Is there a gap in a qutrit chain with the moves 01 ↔ 12 and 20 ↔ 21?

Each site of an infinite chain has the states |0⟩, |1⟩, |2⟩, and H = Σhᵢ, where hᵢ acts on 2 consecutive sites as P₁ + P₂ + P₃, with orthogonal projectors on
P₁: |01⟩ − 2|12⟩
P₂: 2|20⟩ − 3|21⟩
P₃: the span of |02⟩, |10⟩, |11⟩
Bound Δ, the infimum of the positive spectrum over all finite defects and domain walls between zero-energy states.

All bounds are rounded outwards (lower ones down, upper ones up). The percentage width comes from the printed bounds.

Up to period 3, the repeating patterns on which no term acts are 0 and 2.

Upper bounds. H maps a finite defect in such patterns only to other shapes and positions of it, and any positive level among these is at least Δ (z is the Bloch phase per step, tried at ±1). A search of hundreds of defects for low levels gave these examples:
- …000 2 000… and …000 21 000… form a closed class, which stays in place. On it 13H = [[17,−6], [−6,35]]. Here the lowest level is (26 − 3√13)/13 ≤ 1.168.
- …000 1 222… only hops, in steps of 1. On it 5H = 5 − 2z − 2z⁻¹. At z = 1 this is 1/5.
- …222 000… and …222 1 000… form a closed class, which stays in place. On it 13H = [[4,−6], [−6,22]]. Here the lowest level is (13 − 3√13)/13 ≤ 0.167950.

On 3 sites, h₁+h₂ splits the strings on which it acts into connected classes:
001 012 122: [[1,−2,0], [−2,5,−2], [0,−2,4]]/5, eigenvalues 0, 3/5, 7/5
002 (and 2 more with this spectrum): 1
010 011 120 121: [[78,0,−26,0], [0,78,0,−26], [−26,0,72,−30], [0,−26,−30,97]]/65, characteristic polynomial (x − 1)(x − 2)(5x² − 10x + 4), eigenvalues (5 − √5)/5, 1, (5 + √5)/5, 2
020 021 (and 1 more with this spectrum): [[17,−6], [−6,22]]/13, eigenvalues 1, 2
102 (and 2 more with this spectrum): 2
200 210: [[4,−6], [−6,22]]/13, characteristic polynomial 13x² − 26x + 4, eigenvalues (13 − 3√13)/13, (13 + 3√13)/13
201 202 211 212: [[33,0,−30,−26], [0,85,0,−30], [−30,0,110,0], [−26,−30,0,97]]/65, characteristic polynomial (x − 1)(x − 2)(13x² − 26x + 5), eigenvalues (13 − 2√26)/13, 1, (13 + 2√26)/13, 2
220 221: [[4,−6], [−6,9]]/13, eigenvalues 0, 1

A short certificate, checked exactly, is M = {h₁,h₂} + ΣᵢΣ_P aᵢ(P) Pᵢ ≥ 0, where h = ΣP:
projector | a₁, a₂ | 1 − Σa
P₁ | 0.4, 0.45 | 0.15
P₂ | 0.84, 0.01 | 0.15
P₃ | 0.01, 0.84 | 0.15
The anticommutators have total weight 1 at distance 1, as in H², and farther terms commute and have products ≥ 0. So the translates of M add up to at most H² − 0.15H, and Δ ≥ 0.15. On each class of connected states on which a term acts, M is
001 012 122: [[9,−26,16], [−26,76,−48], [16,−48,32]]/100, characteristic polynomial x(2500x² − 2925x + 42), eigenvalues 0, 0.0145, 1.16
002: 21/25
010 011 120 121: [[1716,0,−888,240], [0,1716,240,−1088], [−888,240,1060,−966], [240,−1088,−966,1865]]/1300, characteristic polynomial (625x² − 1025x + 68)(500x² − 1625x + 813), eigenvalues (41 − √1409)/50, 0.618, (41 + √1409)/50, 2.63
020 021: [[817,−1206], [−1206,1822]]/1300, eigenvalues 1/100, 101/50
022 (and 1 more with this spectrum): 1/100
101 112: [[50,−98], [−98,197]]/100, eigenvalues 1/100, 123/50
102 (and 2 more with this spectrum): 57/20
200 210: [[84,−276], [−276,912]]/325, eigenvalues 0.00134, 3.06
201 202 211 212: [[613,240,−1224,−754], [240,2228,0,−1584], [−1224,0,3648,240], [−754,−1584,240,2664]]/1300, eigenvalues 0.00649, 0.693, 2.86, 3.49
220 221: [[4,−6], [−6,9]]/1300, eigenvalues 0, 1/100

Lower bounds. Let εₘ be the least nonzero level of m consecutive terms with open ends. Terms more than 1 apart commute, so their products are ≥ 0, and ‖h‖ ≤ 1. Squaring the block and adding its translates, as Knabe did, then gives Δ ≥ (mεₘ − 1)/(m − 1). Gosset and Mozgunov's weights j(m + 1 − j) on the terms give (ε₇ − 1/12) at m = 7. More flexibly, a semidefinite program makes Σᵢⱼhᵢhⱼ/(m − |i − j|) − γΣhᵢ/m + Y⊗1 − 1⊗Y ≥ 0 on the block, where Y acts on the excited states of m − 1 terms, within each class of strings that they connect. Over all translates Y cancels and only distant products are missing, so H² ≥ γH and Δ ≥ γ.
m | largest matrix | εₘ ≥ | in the class of | Knabe | Gosset–Mozgunov | unknowns in Y | γ | seconds
2 | 4 | 0.1679 | 200 | none | none | 5 | 0.167949 | 0.05
3 | 8 | 0.1679 | 2000 | none | none | – | not run | 0.02
4 | 16 | 0.1679 | 20000 | none | none | – | not run | 0.06
5 | 32 | 0.1679 | 200000 | none | 0.0273 | – | not run | 0.1
6 | 64 | 0.1679 | 2000000 | 0.00148 | 0.0630 | – | not run | 0.3
7 | 128 | 0.1679 | 20000000 | 0.0292 | 0.0845 | – | not run | 0.7

What mattered at m = 2. Each version of that inequality is limited by a worst block state (uncertified), whose products at distance 0, 1, … add up to about the best γ, in units of its energy.
version | % of its energy in the leading parts of h | products by distance | γ
Y = 0 | P₂: 50, P₃: 50 | 1.000, −1.664 | none
full | P₂: 50, P₃: 50 | 1.000, −0.832 | 0.167949

So 0.167949 ≤ Δ ≤ 0.167950, a width of under 0.001% of the upper bound.